Driven two-photon Jaynes–Cummings model with a Kerr term: bounds on ⟨a†a⟩

A doublet (σz = ±1, σ₊ = σ₋† = |↑⟩⟨↓|) couples to an untruncated oscillator a. In units of a's quantum,
H = a†a + 2.5σz + 0.02a†²a² + 0.25(a²σ₊ + a†²σ₋) + 0.5(σ₊ + σ₋).
Enclose ⟨a†a⟩ in the lowest of the states that H connects to |0,↓⟩ (no quanta).

Bounds are rounded outwards (lower ones down, upper ones up), and pivots are rounded down. Widths come from the printed numbers.

a²σ₊ annihilates |0,↓⟩, and σ₊ and a†²σ₋ alternately generate |0,↓⟩, |0,↑⟩, |2,↓⟩, |2,↑⟩, |4,↓⟩, …. In this chain d(n) = ⟨n|H|n⟩ and β(n) = ⟨n−1|H|n⟩², counting sites from 0.
|2j,↓⟩: d(2j) = 2j − 2.5 + 0.02(2j)(2j−1) = 0.08j² + 1.96j − 2.5, β(2j) = 0.0625(2j)(2j−1).
|2j,↑⟩: d(2j+1) = 2j + 2.5 + 0.02(2j)(2j−1) = 0.08j² + 1.96j + 2.5, β(2j+1) = 0.25.
Thus d = −2.5, 2.5, −0.46, 4.54, 1.74, 6.74, 4.1, 9.1, … and β = 0, 0.25, 0.125, 0.25, 0.75, 0.25, 1.875, 0.25, ….

The lowest state is a trial state for H + εa†a, whose lowest level therefore obeys E(ε) ≤ E(0) + ε⟨a†a⟩. So E(0) is needed from above, and E(±ε) from below. The state ψ = (50, −5, 1) has Σψ² = 2526 and Σdψ² = −6250 + 62.5 − 0.46 = −6187.96, and the links subtract 2(250√0.25 + 5√0.125) ≥ 253.53, so ⟨H⟩ ≤ (−6187.96 − 253.53)/2526 ≤ −2.55. Its own value of a†a, (2)/2526 ≈ 7.92e-4, is no bound.

For ε = 0.05, d(2j) = 0.08j² + 2.06j − 2.5 and d(2j+1) = 0.08j² + 2.06j + 2.5. For any weight q > 0, a link can lower the energy by at most qψ(n)² + (β/q)ψ(n−1)², by a completed square. So H ≥ diag R, with R(n) = d(n) − q(n) − β(n+1)/q(n+1) and q(0) = 0. The weights q(2j) = 2j and q(2j+1) = 6.25 give
R(2j) = 0.08j² + 2.06j − 2.5 − 2j − 0.04 = 0.08j² + 0.06j − 2.54,
R(2j+1) = 0.08j² + 2.06j + 2.5 − 6.25 − 0.0625(2j+1) = 0.08j² + 1.935j − 3.8125.
Beyond site 3, R(n) ≥ R(4) = −2.1 ≥ x = −2.5502, so there the pivots of H − x, eliminated inwards by p(n) = d(n) − x − β(n+1)/p(n+1), are at least q(n). From q(4) = 4, rounding down:
p(3): 7.1902 − 0.75/4 → 7.0027
p(2): 2.1902 − 0.25/7.0027 → 2.1544
p(1): 5.0502 − 0.125/2.1544 → 4.9921
p(0): 0.0502 − 0.25/4.9921 → 0.0001
All are positive, so E(0.05) ≥ −2.5502.

For ε = −0.05, d(2j) = 0.08j² + 1.86j − 2.5 and d(2j+1) = 0.08j² + 1.86j + 2.5. The same q gives R(2j) = 0.08j² − 0.14j − 2.54 and R(2j+1) = 0.08j² + 1.735j − 3.8125. Beyond site 3, R(n) ≥ R(4) = −2.5 ≥ x = −2.5503, and from q(4) = 4:
p(3): 6.9903 − 0.75/4 → 6.8028
p(2): 1.9903 − 0.25/6.8028 → 1.9535
p(1): 5.0503 − 0.125/1.9535 → 4.9863
p(0): 0.0503 − 0.25/4.9863 → 0.0001
So E(−0.05) ≥ −2.5503.

Hence ⟨a†a⟩ ≥ (−2.5502 + 2.55)/0.05 = −0.004 (which is trivial) and ⟨a†a⟩ ≤ (−2.55 + 2.5503)/0.05 = 0.006. With more digits in the energies, and ⟨a†a⟩ ≈ 5.92e-4 as the scale:
last site kept | ε | lower | upper | width/⟨a†a⟩
1 | ±0.1 | −0.01 | 1.51 | 2568
1 | ±0.01 | −0.07 | 0.07 | 236
1 | ±0.001 | −0.62 | 0.62 | 2095
3 | ±0.1 | 0.00 | 1.50 | 2534
3 | ±0.01 | 0.000558 | 0.000627 | 0.12
3 | ±0.001 | 0.00030 | 0.00088 | 0.98
5 | ±0.1 | 0.00053 | 0.00066 | 0.22
5 | ±0.01 | 0.000586 | 0.000599 | 0.022
5 | ±0.001 | 0.0005916 | 0.0005932 | 0.0027

The curvature −E″(0) ≈ 0.0012 adds about 0.0012|ε| to the width at small ε, while errors in the energies are divided by |ε|. From the row with last site 5 and ε = ±0.001, 0.0005916 ≤ ⟨a†a⟩ ≤ 0.0005932.